Concavity in a coupling for the five-state quantum Potts model on an open chain of three sites

The bonds ⟨ij⟩ are 1–2, 2–3. Each site has one of five colours. A bond with equal colours has energy J, and each change of one site's colour has amplitude −h. Bound the lowest eigenvalue E(J) over the whole range given, and at its midpoint the ground-state mean O of dH/dJ, which is the number of bonds with equal colours.
  (a) h = 1; −3 ≤ J ≤ −1
  (b) h = 1; −5 ≤ J ≤ −3
  (c) h = 1; 3 ≤ J ≤ 5
  (d) h = 1; 0 ≤ J ≤ 4

Bounds are rounded outwards (lower ones down, upper ones up). Percentages come from the rounded numbers as printed.

(a) No off-diagonal element is positive, so by Perron–Frobenius some ground state is nonnegative and has every symmetry. Up to the site permutation (1 3), and renaming the colours, the amplitudes (with their weights) are ψ₁ on AAA (5), ψ₂ on AAB (40), ψ₃ on ABA (20), ψ₄ on ABC (60). The weight w counts the configurations that share an amplitude. H is symmetric for the squared norm Σ wψ², and ⟨H⟩ = Σ wψ(Hψ)/Σ wψ². On the amplitudes, H acts as
  (Hψ)₁ = 2Jψ₁ − 8ψ₂ − 4ψ₃
  (Hψ)₂ = −ψ₁ + (−4 + J)ψ₂ − ψ₃ − 6ψ₄
  (Hψ)₃ = −ψ₁ − 2ψ₂ − 3ψ₃ − 6ψ₄
  (Hψ)₄ = −4ψ₂ − 2ψ₃ − 6ψ₄

For any positive ψ, the lowest level is a weighted average of the entry-by-entry ratios Hψ/ψ, as the overlap of ψ with that nonnegative ground state shows. So the least ratio is a lower bound (Barta). Barta's bound at the two ends:
  at J = −3, ψ = (48, 33, 25, 24) gives Hψ = (−652, −448, −333, −326) and E ≥ −163/12 ≥ −13.59
  at J = −1, ψ = (58, 52, 47, 47) gives Hψ = (−720, −647, −585, −584) and E ≥ −585/47 ≥ −12.45
A minimum of linear functions is concave, so in between E lies above the chord through these bounds: E ≥ −11.88 + 0.57J.

The trial state (14, 11, 9, 9) gives
  E ≤ [−8680 − 53240 − 21060 − 62640 + (1960 + 4840)J]/(980 + 4840 + 1620 + 4860) = (−145620 + 6800J)/12300,
so −13.020 ≤ E(−2) ≤ −12.94. The midpoint's ground state is a trial state at both ends, so E(midpoint ± s) ≤ E(midpoint) ± sO. Thus (−12.45 + 12.94) ≤ O ≤ (−12.94 + 13.59), or 0.490 ≤ O ≤ 0.650. Numerically (uncertified) E(−2) ≈ −12.945 and O ≈ 0.554, so the range is 29% of |O|.

(b) Now
  (Hψ)₁ = 2Jψ₁ − 8ψ₂ − 4ψ₃
  (Hψ)₂ = −ψ₁ + (−4 + J)ψ₂ − ψ₃ − 6ψ₄
  (Hψ)₃ = −ψ₁ − 2ψ₂ − 3ψ₃ − 6ψ₄
  (Hψ)₄ = −4ψ₂ − 2ψ₃ − 6ψ₄

Barta's bound at the two ends:
  at J = −5, ψ = (39, 19, 12, 11) gives Hψ = (−590, −288, −179, −166) and E ≥ −288/19 ≥ −15.16
  at J = −3, ψ = (48, 33, 25, 24) gives Hψ = (−652, −448, −333, −326) and E ≥ −163/12 ≥ −13.59
The chord gives E ≥ −11.235 + 0.785J.

The trial state (5, 3, 2, 2) gives
  E ≤ [−800 − 3720 − 1160 − 3360 + (250 + 360)J]/(125 + 360 + 80 + 240) = (−9040 + 610J)/805,
so −14.375 ≤ E(−4) ≤ −14.26. The ends then give (−13.59 + 14.26) ≤ O ≤ (−14.26 + 15.16), or 0.670 ≤ O ≤ 0.900. Numerically E(−4) ≈ −14.264 and O ≈ 0.779, so the range is 30% of |O|.

(c) Now
  (Hψ)₁ = 2Jψ₁ − 8ψ₂ − 4ψ₃
  (Hψ)₂ = −ψ₁ + (−4 + J)ψ₂ − ψ₃ − 6ψ₄
  (Hψ)₃ = −ψ₁ − 2ψ₂ − 3ψ₃ − 6ψ₄
  (Hψ)₄ = −4ψ₂ − 2ψ₃ − 6ψ₄

Barta's bound at the two ends:
  at J = 3, ψ = (35, 44, 59, 58) gives Hψ = (−378, −486, −648, −642) and E ≥ −321/29 ≥ −11.07
  at J = 5, ψ = (27, 38, 60, 59) gives Hψ = (−274, −403, −637, −626) and E ≥ −637/60 ≥ −10.62
The chord gives E ≥ −11.745 + 0.225J.

The trial state (5, 7, 10, 10) gives
  E ≤ [−2400 − 28840 − 21800 − 64800 + (250 + 1960)J]/(125 + 1960 + 2000 + 6000) = (−117840 + 2210J)/10085,
so −10.845 ≤ E(4) ≤ −10.8. The ends then give (−10.62 + 10.8) ≤ O ≤ (−10.8 + 11.07), or 0.180 ≤ O ≤ 0.270. Numerically E(4) ≈ −10.809 and O ≈ 0.217, so the range is 41% of |O|.

(d) Now
  (Hψ)₁ = 2Jψ₁ − 8ψ₂ − 4ψ₃
  (Hψ)₂ = −ψ₁ + (−4 + J)ψ₂ − ψ₃ − 6ψ₄
  (Hψ)₃ = −ψ₁ − 2ψ₂ − 3ψ₃ − 6ψ₄
  (Hψ)₄ = −4ψ₂ − 2ψ₃ − 6ψ₄

Barta's bound at the two ends:
  at J = 0, ψ = (1, 1, 1, 1) gives Hψ = (−12, −12, −12, −12) and E ≥ −12
  at J = 4, ψ = (29, 39, 57, 56) gives Hψ = (−308, −422, −614, −606) and E ≥ −303/28 ≥ −10.83
The chord gives E ≥ −12 + 0.2925J.

The trial state (4, 5, 6, 6) gives
  E ≤ [−1280 − 13200 − 8160 − 24480 + (160 + 1000)J]/(80 + 1000 + 720 + 2160) = (−47120 + 1160J)/3960,
so −11.415 ≤ E(2) ≤ −11.31. The ends then give (−10.83 + 11.31)/2 ≤ O ≤ (−11.31 + 12)/2, or 0.240 ≤ O ≤ 0.345. Numerically E(2) ≈ −11.314 and O ≈ 0.292, so the range is 36% of |O|.